3-state Potts model on the layered tetragonal lattice, with J₁, J₂, J₃ and J₄

The infinite layered tetragonal lattice consists of the integer points (x, y, z), with metric R² = 2x² + 2y² + 3z². Each site has one of 3 colours s, and H = Σ J δ(sᵢ, sⱼ), counting each pair once, with couplings labelled by symmetry class.

class | R² | example | pairs per site
1 | 2 | (0,0,0) to (1,0,0) | 2
2 | 3 | (0,0,0) to (0,0,1) | 1
3 | 4 | (0,0,0) to (1,1,0) | 2
4 | 5 | (0,0,0) to (1,0,1) | 4

Bound the ground-state energy per site, E₀, for (J₁, J₂, J₃, J₄) = (10, −5, 5, −2), (3, 2, 2, 1), (3, 1, 2, −1) and (−5, 3, 5, 3).

With spatial averages P = ⟨δ(sᵢ, sⱼ)⟩, the energy per site is E = 2J₁P₁ + J₂P₂ + 2J₃P₃ + 4J₄P₄. An inequality that holds in every state of a small cluster can be averaged over all the cluster's symmetry images. That makes it a linear constraint on these moments in any configuration, periodic or not. Below, a, b, c, … are the values on a cluster's sites, in order, and brackets give the classes of their pairs. Each step adds a constraint that the last optimum violates, and minimizes E again. The steps were picked from a wider search, with the final certificate known.

For (10, −5, 5, −2), E = 20P₁ − 5P₂ + 10P₃ − 8P₄. Term by term, E ≥ −13 at the moments (P₁, P₂, P₃, P₄) = (0, 1, 0, 1).
On the right triangle a (0,0,0), b (1,0,0), c (0,0,1) [ab in class 1; ac in 2; bc in 4], weights 1, 1, −1 give ⟨Σ N²⟩ = 3 + 2P₁ − 2P₂ − 2P₄ ≥ 1, or L₁ = 1 + P₁ − P₂ − P₄ ≥ 0. Here N is the total weight of the sites of one colour, and 3 integers with a given sum have the least Σ N² when as equal as possible. It was −1 at the last optimum; now linear programming gives E ≥ −8 at (0, 0, 0, 1).
On the triangle a (1,0,0), b (0,1,0), c (0,0,1) [ab in 3; ac, bc in 4], weights 1, 1, −1 give ⟨Σ N²⟩ = 3 + 2P₃ − 4P₄ ≥ 1, or L₂ = 1 + P₃ − 2P₄ ≥ 0. It was −1; now E ≥ −13/2 at (0, 1/2, 0, 1/2).
On the square a (0,0,0), b (1,0,0), c (0,1,0), d (1,1,0) [ab, ac, bd, cd in 1; ad, bc in 3], unit weights give ⟨Σ N²⟩ = 4 + 8P₁ + 4P₃ ≥ 4+1+1, or L₃ = −1 + 4P₁ + 2P₃ ≥ 0. It was −1; now E ≥ −11/4 at (1/4, 3/4, 0, 1/2).
On the tetrahedron a (0,0,0), b (1,0,0), c (0,1,0), d (0,0,1) [ab, ac in 1; ad in 2; bc in 3; bd, cd in 4], weights 1, 1, 1, −1 give ⟨Σ N²⟩ = 4 + 4P₁ − 2P₂ + 2P₃ − 4P₄ ≥ 1+1, or L₄ = 1 + 2P₁ − P₂ + P₃ − 2P₄ ≥ 0. It was −1/4; now E ≥ −2 at (1/4, 1, 0, 1/4).
The certificate is E + 2 = 2L₁ + 3L₃ + 3L₄ + P₃, in which no term is negative. From above, a search of periodic cells suggests colour 1 at (0,0,0); colour 2 at (0,1,0); otherwise colour 3, with periods (0,0,1), (2,0,0), (0,2,0) (4-site cell). Per cell 2 of 8, 4 of 4, 0 of 8 and 4 of 16 pairs are alike, which matches the optimum, so E₀ = −2.
Relative to the ordering energy (a uniformly random configuration’s energy minus this one’s), 17/3 + 2 = 23/3, the gap went 143%, 78%, 59%, 9.8%, 0, and dropping one constraint reopens it to 39% (L₃) or 9.8% (L₄). Dropping just L₁ costs nothing. For general couplings the multipliers are 4J₄ − 2J₂ on L₁, (J₁ + 2J₄)/2 on L₃, J₂ − 4J₄ on L₄ and 2J₃ + 2J₄ − J₁ − J₂ on P₃. Varying J₂ alone, the proof holds for −8 ≤ J₂ ≤ −4. Above −4 the structure is beaten by colour 1 where 5x + 2y + 5z ≡ 0, 1, 7 mod 10; colour 2 for 4, 5, 8; otherwise colour 3 (10-site cell), with moments (0, 0, 1/2, 3/4).

For (3, 2, 2, 1), E = 6P₁ + 2P₂ + 4P₃ + 4P₄. With L₁ to L₄, E ≥ 3/2 at (1/4, 0, 0, 0).
On the tetrahedron a (0,0,0), b (1,1,0), c (1,0,1), d (0,1,1) [ab, cd in 3; ac, ad, bc, bd in 4], unit weights give ⟨Σ N²⟩ = 4 + 4P₃ + 8P₄ ≥ 4+1+1, or L₅ = −1 + 2P₃ + 4P₄ ≥ 0. It was −1; now E ≥ 2 at (0, 0, 1/2, 0).
On the rectangle a (0,0,0), b (1,0,0), c (0,0,1), d (1,0,1) [ab, cd in 1; ac, bd in 2; ad, bc in 4], unit weights give ⟨Σ N²⟩ = 4 + 4P₁ + 4P₂ + 4P₄ ≥ 4+1+1, or L₆ = −1 + 2P₁ + 2P₂ + 2P₄ ≥ 0. It was −1; now E ≥ 5/2 at (1/4, 0, 0, 1/4).
The certificate is E − 5/2 = (5/4)L₃ + (3/4)L₅ + (1/2)L₆ + P₂. Take colour 1 at (0,0,0); colour 2 at (1,0,0); otherwise colour 3, with periods (1,1,1), (1,−1,1), (−1,1,1) (4-site cell). Per cell 2 of 8, 0 of 4, 0 of 8 and 4 of 16 pairs are alike, which matches the optimum, so E₀ = 5/2.
Relative to the ordering energy, 16/3 − 5/2 = 17/6, the gap went 35%, 18%, 0, and dropping one constraint reopens it to 35% (L₃), 18% (L₅) or 18% (L₆). In this structure (0,1,0) and its periodic copies can each change at no cost, and no two share a term, so the residual entropy is at least (1/4) ln 2 per site.

For (3, 1, 2, −1), E = 6P₁ + P₂ + 4P₃ − 4P₄. With L₁ to L₆, E ≥ −1 at (0, 0, 1/2, 3/4).
The certificate is E + 1 = 2L₂ + L₃ + 2P₁ + P₂. Take colour 1 where 5x + 2y + 5z ≡ 0, 1, 7 mod 10; colour 2 for 4, 5, 8; otherwise colour 3 (10-site cell). Per cell 0 of 20, 0 of 10, 10 of 20 and 30 of 40 pairs are alike, which matches the optimum, so E₀ = −1.
Relative to the ordering energy, 7/3 + 1 = 10/3, dropping one constraint reopens the gap to 15% (L₂) or 30% (L₃). The simpler choice of colour 1 at (0,0,0); colour 2 at (0,1,0); otherwise colour 3, with periods (1,0,1), (1,0,−1), (0,2,0) (4-site cell) has moments (1/4, 0, 0, 1/2), so the certificate's nonzero term is P₁ = 1/4, and it lies 2·(1/4) = 1/2 above the lower bound.

For (−5, 3, 5, 3), E = −10P₁ + 3P₂ + 10P₃ + 12P₄. With L₁ to L₆, E ≥ −7 at (1, 0, 0, 1/4).
On (0,0,0), (1,0,0), (0,1,0) [ab, ac in 1; bc in 3], weights −1, 1, 1 give ⟨Σ N²⟩ = 3 − 4P₁ + 2P₃ ≥ 1, or L₇ = 1 − 2P₁ + P₃ ≥ 0. It was −1; now E ≥ −5/2 at (3/4, 0, 1/2, 0).
The certificate is E + 5/2 = (5/2)L₅ + 5L₇ + 3P₂ + 2P₄. Take colour 1 where 2y + z ≡ 0 mod 4; colour 2 for 2; otherwise colour 3 (4-site cell). Per cell 6 of 8, 0 of 4, 4 of 8 and 0 of 16 pairs are alike, which matches the optimum, so E₀ = −5/2.
Relative to the ordering energy, 5 + 5/2 = 15/2, the gap went 60%, 0, and dropping one constraint reopens it to 33% (L₅) or 60% (L₇). As P₃ = 1/2 + (1/2)L₅ − 2P₄, any configuration within ε of E₀ has 1/2 − ε ≤ P₃ ≤ 1/2 + (1/5)ε.

The searches whose results were kept took 0.4 s.